Two-electron density-matrix bounds for singlet MgP⁻, (8e, 8o)

The bond length is set to 2.26 Å. H is the Coulomb Hamiltonian of 8 electrons in the 8 natural orbitals of a ¹A₁ CASSCF/cc-pVTZ solution, with 10 inner orbitals (6 a₁, 2 b₁, 2 b₂) kept full. This finite model is defined by its integrals in double precision, and its lower bounds say nothing about the continuum.

Orbitals (C2v labels; main atomic weights; outer means beyond the valence shells):
1 (a₁): P 3sσ
2 (b₂): π; P 3p 82%, Mg 3p 17%
3 (b₁): π; P 3p 83%, Mg 3p 16%
4 (a₁): σ; Mg 3s 48%, P 3p 42%
5 (a₁): σ*; P 3p 53%, Mg 3s 35%
6 (b₂): π*; Mg 3p 76%, P 3p 18%
7 (b₁): π*; Mg 3p 76%, P 3p 17%
8 (a₁): outer P d

The determinant Φ with occupations |22220000⟩ lies at −540.2737 hartree. E is H's lowest singlet eigenvalue, in millihartree (mEh) from there, and −E will be called the correlation energy. How closely does each positivity condition bound E, and what does it forbid?

Energy bounds are rounded outwards (lower ones down, upper ones up). The gaps and percentages that follow come from the printed numbers, and are rounded down where marked ≥.

⟨H⟩ is linear in the one- and two-electron density matrices (the moments), so its minimum under conditions that every state obeys is a lower bound, here certified in interval arithmetic. The minimizing moments are called the optimum. With annihilators a, occupations n = a†a and their total N, ⟨B†B⟩ ≥ 0 for any linear combination B of monomials aa (D), a†a† (Q) or a†a (G). For aaa (T1) or a†aa (T2), the three-electron terms cancel in ⟨B†B + BB†⟩ ≥ 0. The moments are spin-invariant, and obey the sum rules ⟨X(N − 8)⟩ = ⟨XS_z⟩ = 0 for X = 1 or a†a. So the 8 electrons form 10 singlet and 18 triplet pairs, as do the 8 holes. The 352 distinct moments fill blocks of these sizes.
operators | A₁ | A₂ | B₁ | B₂
D, Q, spin 0 | 16 | 4 | 8 | 8
D, Q, spin 1 | 8 | 4 | 8 | 8
G, spin 0 | 24 | 8 | 16 | 16
G, spin 1 | 24 | 8 | 16 | 16
T1, spin 1/2 | 52 | 32 | 42 | 42
T1, spin 3/2 | 12 | 16 | 14 | 14
T2, spin 1/2 | 160 | 96 | 128 | 128
T2, spin 3/2 | 64 | 48 | 56 | 56

H couples Φ by V = 93 mEh to a function with occupations |22202000⟩ that lies Δ = 225 above it, so those two alone reach about Δ/2 − √(V² + Δ²/4) = −33. Full CI (492 ¹A₁ functions) gives a state Ψ with the leading weights |22220000⟩ 0.816, |22202000⟩ 0.062, |21211100⟩ 0.027, |22111010⟩ 0.021, |21120110⟩ 0.013, |20220200⟩ 0.012 and occupations 1.986, 1.915, 1.914, 1.788, 0.207, 0.089, 0.084, 0.017. Another singlet lies only about 44 mEh higher, so an optimum may resemble a mixture of states more than Ψ. Ψ proves E ≤ −105.382 and is numerically exact, so a lower bound's gap to that is its own slack. Among cheaper upper bounds, CISD (51 functions) gives −91.1, CISDT (159 functions) gives −94.3 and CISDTQ (333 functions) gives −104.33.

In the ladder, Pauli caps each spin orbital at one electron. An eigenvalue is the least value of a condition's mean square over B with coefficients of norm 1, and the last column has those below −10⁻⁵ of the next two conditions, at each optimum.
conditions | E ≥ | gap | gap over −E | seconds | eigenvalues
D | −2448 | 2342.618 | 2223% | 0.05 | Q −2.7, G −11
D+Pauli | −1640 | 1534.618 | 1456% | 0.04 | Q −1.0, G −3.8
DQ | −615 | 509.618 | 484% | 0.05 | G −1.8, T1 −0.45
DG | −146.8 | 41.418 | 39% | 0.07 | Q −0.18, T1 −0.18
DQG | −130.1 | 24.718 | 23% | 0.09 | T1 −0.027, T2 −0.034
DQG+T1 | −117.88 | 12.498 | 12% | 0.3 | T2 −0.011
DQG+T2 | −107.072 | 1.690 | 1.6% | 1.3 | T1 −0.00008
DQG+T1+T2 | −107.071 | 1.689 | 1.6% | 1.4 | –

D alone lets orbital 4 [σ] hold 3.57 electrons, and Pauli closes 34% of the D gap.

The D+Pauli optimum violates Q, for example on orbitals 1 [P 3sσ] and 4 [σ]. Take B₁ = a†₁↑a†₄↓ and B₂ = a†₁↓a†₄↑.
rounded mean of | Ψ | D+Pauli
B₁†B₁ = (1−n₁↑)(1−n₄↓) = 1 − n₁↑ − n₄↓ + n₁↑n₄↓ | 0.003 | 0.136
B₂†B₂ = (1−n₁↓)(1−n₄↑) = 1 − n₁↓ − n₄↑ + n₁↓n₄↑ | 0.003 | 0.136
B₁†B₂ = a₄↓a₁↑a†₁↓a†₄↑ = a†₁↓a†₄↑a₄↓a₁↑ | −0.002 | 0.808
In the last column the cross term's size exceeds the Cauchy–Schwarz limit √(0.136×0.136) = 0.136. For B = B₁ − B₂, ⟨B†B⟩ = 0.136 + 0.136 − 2×0.808 = −1.344, against 0.010 in Ψ. In all, Q closes 67% of the D+Pauli gap. Imposing this 2×2 block alone gives E ≥ −1635, or 0.5% of the gain from Q. All of Q on these 2 orbitals gives E ≥ −1598, or 4.1% of that gain.

The DQ optimum violates G, for example on orbitals 2, 3 [π] and 6, 7 [π*]. Take B₁ = a†₂↑a₃↑ and B₂ = a†₆↓a₇↓.
rounded mean of | Ψ | DQ
B₁†B₁ = (1−n₂↑)n₃↑ = n₃↑ − n₂↑n₃↑ | 0.038 | 0.129
B₂†B₂ = (1−n₆↓)n₇↓ = n₇↓ − n₆↓n₇↓ | 0.038 | 0.122
B₁†B₂ = a†₃↑a₂↑a†₆↓a₇↓ = a†₃↑a†₆↓a₇↓a₂↑ | −0.011 | −0.324
In the last column the cross term's size exceeds the Cauchy–Schwarz limit √(0.129×0.122) = 0.125. For B = B₁ + B₂, ⟨B†B⟩ = 0.129 + 0.122 − 2×0.324 = −0.397, against 0.054 in Ψ. In all, G closes 95% of the DQ gap. Imposing this 2×2 block alone gives E ≥ −613, or 0.4% of the gain from G. All of G on these 4 orbitals gives E ≥ −519, or 20% of that gain.

The DG optimum violates Q, for example on orbitals 2, 3 [π]. Take B₁ = a†₂↑a†₂↓ and B₂ = a†₃↑a†₃↓.
rounded mean of | Ψ | DG
B₁†B₁ = (1−n₂↑)(1−n₂↓) = 1 − n₂↑ − n₂↓ + n₂↑n₂↓ | 0.019 | 0.007
B₂†B₂ = (1−n₃↑)(1−n₃↓) = 1 − n₃↑ − n₃↓ + n₃↑n₃↓ | 0.020 | 0.006
B₁†B₂ = a₂↓a₂↑a†₃↑a†₃↓ = a†₃↑a†₃↓a₂↓a₂↑ | 0.003 | −0.075
In the last column the cross term's size exceeds the Cauchy–Schwarz limit √(0.007×0.006) = 0.006. For B = B₁ + B₂, ⟨B†B⟩ = 0.007 + 0.006 − 2×0.075 = −0.137, against 0.045 in Ψ. In all, Q closes 40% of the DG gap. Imposing this 2×2 block alone gives E ≥ −145.6, or 7.2% of the gain from Q. All of Q on these 2 orbitals gives E ≥ −144.6, or 13% of that gain.

The DQG optimum violates T1, for example on orbitals 4 [σ] and 5 [σ*]. For B = a₅↓a₅↑a₄↑ (braces are anticommutators), {B†, B} = n₄↑n₅↑n₅↓ + (1−n₄↑)(1−n₅↑)(1−n₅↓) = 1 − n₄↑ − n₅↑ − n₅↓ + n₄↑n₅↑ + n₄↑n₅↓ + n₅↑n₅↓ has the mean 0.010 in Ψ, but −0.009 in that optimum. In all, T1 closes 49% of the DQG gap. Imposing this inequality alone gains next to nothing. All of T1 on these 2 orbitals gains next to nothing.

The DQG optimum violates T2, for example on orbitals 3 [π], 4 [σ], 5 [σ*] and 7 [π*]. Take B₁ = a†₇↓a₅↓a₅↑ and B₂ = a†₃↓a₅↑a₄↓.
rounded mean of | Ψ | DQG
{B₁†, B₁} = n₅↑n₅↓(1−n₇↓) + (1−n₅↑)(1−n₅↓)n₇↓ = n₇↓ + n₅↑n₅↓ − n₅↑n₇↓ − n₅↓n₇↓ | 0.095 | 0.098
{B₂†, B₂} = (1−n₃↓)n₄↓n₅↑ + n₃↓(1−n₄↓)(1−n₅↑) | 0.031 | 0.011
{B₁†, B₂} = −[n₅↑ + (1−n₅↑)]a†₃↓a†₅↓a₇↓a₄↓ = −a†₃↓a†₅↓a₇↓a₄↓ | −0.038 | −0.051
In the last column the cross term's size exceeds the Cauchy–Schwarz limit √(0.098×0.011) = 0.033. For B = B₁ + 2B₂, ⟨B†B + BB†⟩ = 0.098 + 4×0.011 − 4×0.051 = −0.062, against 0.067 in Ψ. In all, T2 closes 93% of the DQG gap. Imposing this 2×2 block alone gives E ≥ −129.9, or 0.9% of the gain from T2. All of T2 on these 4 orbitals gives E ≥ −129.3, or 3.5% of that gain.

The DQG+T1 optimum violates T2, for example on orbitals 2 [π], 4 [σ], 5 [σ*] and 6 [π*]. Take B₁ = a†₅↓a₆↑a₄↑ and B₂ = a†₆↓a₆↑a₂↑.
rounded mean of | Ψ | DQG+T1
{B₁†, B₁} = n₄↑(1−n₅↓)n₆↑ + (1−n₄↑)n₅↓(1−n₆↑) = n₅↓ − n₄↑n₅↓ + n₄↑n₆↑ − n₅↓n₆↑ | 0.0924 | 0.1028
{B₂†, B₂} = n₂↑n₆↑(1−n₆↓) + (1−n₂↑)(1−n₆↑)n₆↓ | 0.0119 | 0.0075
{B₁†, B₂} = −[n₆↑ + (1−n₆↑)]a†₄↑a†₆↓a₅↓a₂↑ = −a†₄↑a†₆↓a₅↓a₂↑ | −0.0273 | −0.0309
In the last column the cross term's size exceeds the Cauchy–Schwarz limit √(0.1028×0.0075) = 0.0278. For B = B₁ + 3B₂, ⟨B†B + BB†⟩ = 0.1028 + 9×0.0075 − 6×0.0309 = −0.0151, against 0.0357 in Ψ. In all, T2 closes 86% of the DQG+T1 gap. Imposing this 2×2 block alone gives E ≥ −117.85, or 0.3% of the gain from T2. All of T2 on these 4 orbitals gives E ≥ −117.81, or 0.6% of that gain.

The optima's moments, here and above, are uncertified. In this selection, n with no arrow counts both spins, and S is an orbital's spin.
rounded mean of | Ψ | DQG+T1+T2 | DQG+T1 | DQG | DQ
n₁ | 1.986 | 1.985 | 1.980 | 1.969 | 1.823
n₂ | 1.915 | 1.907 | 1.876 | 1.869 | 1.315
n₃ | 1.914 | 1.907 | 1.862 | 1.860 | 1.316
n₄ | 1.788 | 1.784 | 1.774 | 1.763 | 1.267
n₅ | 0.207 | 0.214 | 0.286 | 0.297 | 0.742
n₆ | 0.089 | 0.095 | 0.102 | 0.103 | 0.685
n₇ | 0.084 | 0.089 | 0.098 | 0.107 | 0.676
n₈ | 0.017 | 0.018 | 0.022 | 0.032 | 0.176
a†₅↑a†₅↓a₄↓a₄↑ | −0.246 | −0.245 | −0.237 | −0.247 | −0.423
a†₆↑a†₆↓a₂↓a₂↑ | −0.123 | −0.126 | −0.132 | −0.128 | −0.243
a†₇↑a†₇↓a₃↓a₃↑ | −0.121 | −0.123 | −0.126 | −0.129 | −0.263
S₂·S₄ | −0.019 | −0.021 | −0.025 | −0.031 | −0.042
S₅·S₆ | −0.019 | −0.022 | −0.023 | −0.031 | 0.014

So −107.071 ≤ E ≤ −105.382. CISD provably holds at least 91.1/130.1 ≥ 70.0% of the correlation energy by DQG, and 91.1/107.071 ≥ 85.0% by DQG+T1+T2.